Ternary alloy on the fcc lattice: how to share the energy among clusters

The infinite fcc lattice consists of the integer points (x, y, z) with x + y + z even, with metric R² = x² + y² + z². Each site holds an atom X, Y or Z. An X or Y has the energy −μ, and a pair of them has V, labelled by its symmetry class and species. Z has no energy.

class | R² | example | pairs per site
1 | 2 | (0,0,0) to (1,1,0) | 6
2 | 4 | (0,0,0) to (2,0,0) | 3

Bound the ground-state energy per site, E₀, for (V₁_XX, V₁_YY, V₁_XY, V₂_XX, V₂_YY, V₂_XY, μ_X, μ_Y) = (3, 1, 2, −1, 1, 1, 5, 15), (12, 11, −3, 3, 4, −5, 4, 10) and (8, 3, 1, 5, 7, −1, 15, 27).

With θ and P the fractions of sites and of ordered pairs that hold those species, the energy per site is E = 6V₁_XX P₁_XX + 6V₁_YY P₁_YY + 12V₁_XY P₁_XY + 3V₂_XX P₂_XX + 3V₂_YY P₂_YY + 6V₂_XY P₂_XY − μ_X θ_X − μ_Y θ_Y. If a cluster's energy ε averages to E over its symmetry images, then E₀ ≥ min ε. Equal shares divide each coefficient by the number of such terms in the cluster. Optimized shares, from a linear program, move weight between terms that are congruent under the lattice's symmetries. Consistent marginals also allow differences of congruent products that are not in H, which average to zero too. Every bound is checked exactly on all states. The clusters need not be nested, and a site's letter also stands for its value.

sites | cluster | terms in θ_X, θ_Y, P₁_XX, P₁_YY, P₁_XY, P₂_XX, P₂_YY, P₂_XY | states up to symmetry
4 | a (1,−1,0), b (0,0,0), c (2,0,0), d (1,1,0) | 4, 4, 4, 4, 8, 2, 2, 4 | 21
6 | a (1,0,−1), b (1,−1,0), c (0,0,0), d (2,0,0), e (1,1,0), f (1,0,1) | 6, 6, 12, 12, 24, 3, 3, 6 | 56
7 | a (1,0,−1), b (1,−1,0), c (0,0,0), d (2,0,0), e (1,1,0), f (1,0,1), g (0,1,1) | 7, 7, 15, 15, 30, 3, 3, 6 | 495

The 4-site cluster can be checked by hand. The table below lists its states up to symmetry, with their sums of the terms in θ_X, θ_Y, P₁_XX, P₁_YY, P₁_XY, P₂_XX, P₂_YY, P₂_XY, and their energies.
For (3, 1, 2, −1, 1, 1, 5, 15), equal shares for (θ_X, θ_Y, P₁_XX, P₁_YY, P₁_XY, P₂_XX, P₂_YY, P₂_XY) are (−5/4, −15/4, 9/2, 3/2, 3, −3/2, 3/2, 3/2), which gives ε₁ ≥ −27/4.
For (12, 11, −3, 3, 4, −5, 4, 10), equal shares are (−1, −5/2, 18, 33/2, −9/2, 9/2, 6, −15/2), which gives ε₂ ≥ −29/2.
For (8, 3, 1, 5, 7, −1, 15, 27), equal shares are (−15/4, −27/4, 12, 9/2, 3/2, 15/2, 21/2, −3/2), which gives ε₃ ≥ −51/4.

abcd | sums of its terms | 4ε₁ | 2ε₂ | 4ε₃
ZZZZ | 0, 0, 0, 0, 0, 0, 0, 0 | 0 | 0 | 0
ZZZX | 1, 0, 0, 0, 0, 0, 0, 0 | −5 | −2 | −15
ZZZY | 0, 1, 0, 0, 0, 0, 0, 0 | −15 | −5 | −27
ZZXX | 2, 0, 1, 0, 0, 0, 0, 0 | 8 | 32 | 18
ZZXY | 1, 1, 0, 0, 1, 0, 0, 0 | −8 | −16 | −36
ZZYY | 0, 2, 0, 1, 0, 0, 0, 0 | −24 | 23 | −36
ZXXZ | 2, 0, 0, 0, 0, 1, 0, 0 | −16 | 5 | 0
ZXXX | 3, 0, 2, 0, 0, 1, 0, 0 | 15 | 75 | 81
ZXXY | 2, 1, 0, 0, 2, 1, 0, 0 | −7 | −18 | −15
ZXYZ | 1, 1, 0, 0, 0, 0, 0, 1 | −14 | −22 | −48
ZXYX | 2, 1, 1, 0, 1, 0, 0, 1 | 11 | 3 | −9
ZXYY | 1, 2, 0, 1, 1, 0, 0, 1 | −11 | −3 | −51
ZYYZ | 0, 2, 0, 0, 0, 0, 1, 0 | −24 | 2 | −12
ZYYX | 1, 2, 0, 0, 2, 0, 1, 0 | −5 | −18 | −15
ZYYY | 0, 3, 0, 2, 0, 0, 1, 0 | −27 | 63 | −3
XXXX | 4, 0, 4, 0, 0, 2, 0, 0 | 40 | 154 | 192
XXXY | 3, 1, 2, 0, 2, 1, 0, 1 | 30 | 37 | 60
XXYY | 2, 2, 1, 1, 2, 0, 0, 2 | 20 | 7 | −18
XYYX | 2, 2, 0, 0, 4, 1, 1, 0 | 8 | −29 | 12
XYYY | 1, 3, 0, 2, 2, 0, 1, 1 | −2 | 28 | −12
YYYY | 0, 4, 0, 4, 0, 0, 2, 0 | −24 | 136 | 48

For (3, 1, 2, −1, 1, 1, 5, 15), take species Z at (0,0,0); otherwise species Y, with periods (1,0,1), (1,2,−1), (−1,2,1) (4-site cell). Its moments (θ_X, θ_Y, P₁_XX, P₁_YY, P₁_XY, P₂_XX, P₂_YY, P₂_XY) are (0, 3/4, 0, 13/24, 0, 0, 1/2, 0), so E₀ ≤ −13/2. The table gives a lowest state of each cluster under equal shares, and its lower bounds. Gaps, in brackets, are relative to the ordering energy (a uniformly random configuration’s energy minus this one’s), −2/3 + 13/2 = 35/6. Consistent marginals gain nothing over optimized shares on these clusters. An entry “same” repeats the bound to its left.

sites | lowest state | equal | optimized
4 | ZYYY | −27/4 (4.3%) | same
6 | ZZYYYY | −13/2 | same
7 | YYZYZZY | −258/35 (15%) | −13/2

So E₀ = −13/2. On 7 sites equal shares pick YYZYZZY, which, averaged over the cluster's symmetries, gives ⟨cʸ⟩ = 0 but ⟨gʸ⟩ = 1 (aˣ is 1 if a holds X, and otherwise 0), although these are congruent.

For (12, 11, −3, 3, 4, −5, 4, 10), take species Y at (0,0,0); species X at (0,2,0); otherwise species Z, with periods (1,0,1), (1,2,−1), (−1,2,1) (4-site cell). Its moments are (1/4, 1/4, 1/24, 1/24, 1/24, 0, 0, 1/4), so E₀ ≤ −27/4. Gaps, in brackets, are relative to the ordering energy, 17/3 + 27/4 = 149/12. Consistent marginals gain nothing over optimized shares on these clusters.

sites | lowest state | equal | optimized
4 | XYYX | −29/2 (62%) | same
6 | ZZXYZZ | −22/3 (4.7%) | same
7 | ZYXYXZY | −386/35 (34%) | −27/4

So E₀ = −27/4. On 7 sites equal shares pick ZYXYXZY, which gives ⟨aʸbˣ⟩ = 0 but ⟨cˣgʸ⟩ = 2/3.

For (8, 3, 1, 5, 7, −1, 15, 27), take species X where 3x + 5y − z ≡ 0 mod 12; species Z for 4, 8; otherwise species Y (6-site cell). Its moments are (1/6, 1/2, 0, 1/4, 1/12, 0, 0, 1/6), so E₀ ≤ −23/2. Gaps, in brackets, are relative to the ordering energy, −2 + 23/2 = 19/2. Consistent marginals gain nothing over optimized shares on these clusters.

sites | lowest state | equal | optimized
4 | ZXYY | −51/4 (13%) | same
6 | ZZXYYY | −23/2 | same
7 | YYZYZXY | −482/35 (24%) | −23/2

So E₀ = −23/2. On 7 sites equal shares pick YYZYZXY, which gives ⟨aʸbʸ⟩ = 1 but ⟨cʸgʸ⟩ = 0.

The linear programs for the two largest clusters took 0.04 s on 6 sites and 0.2 s on 7 sites.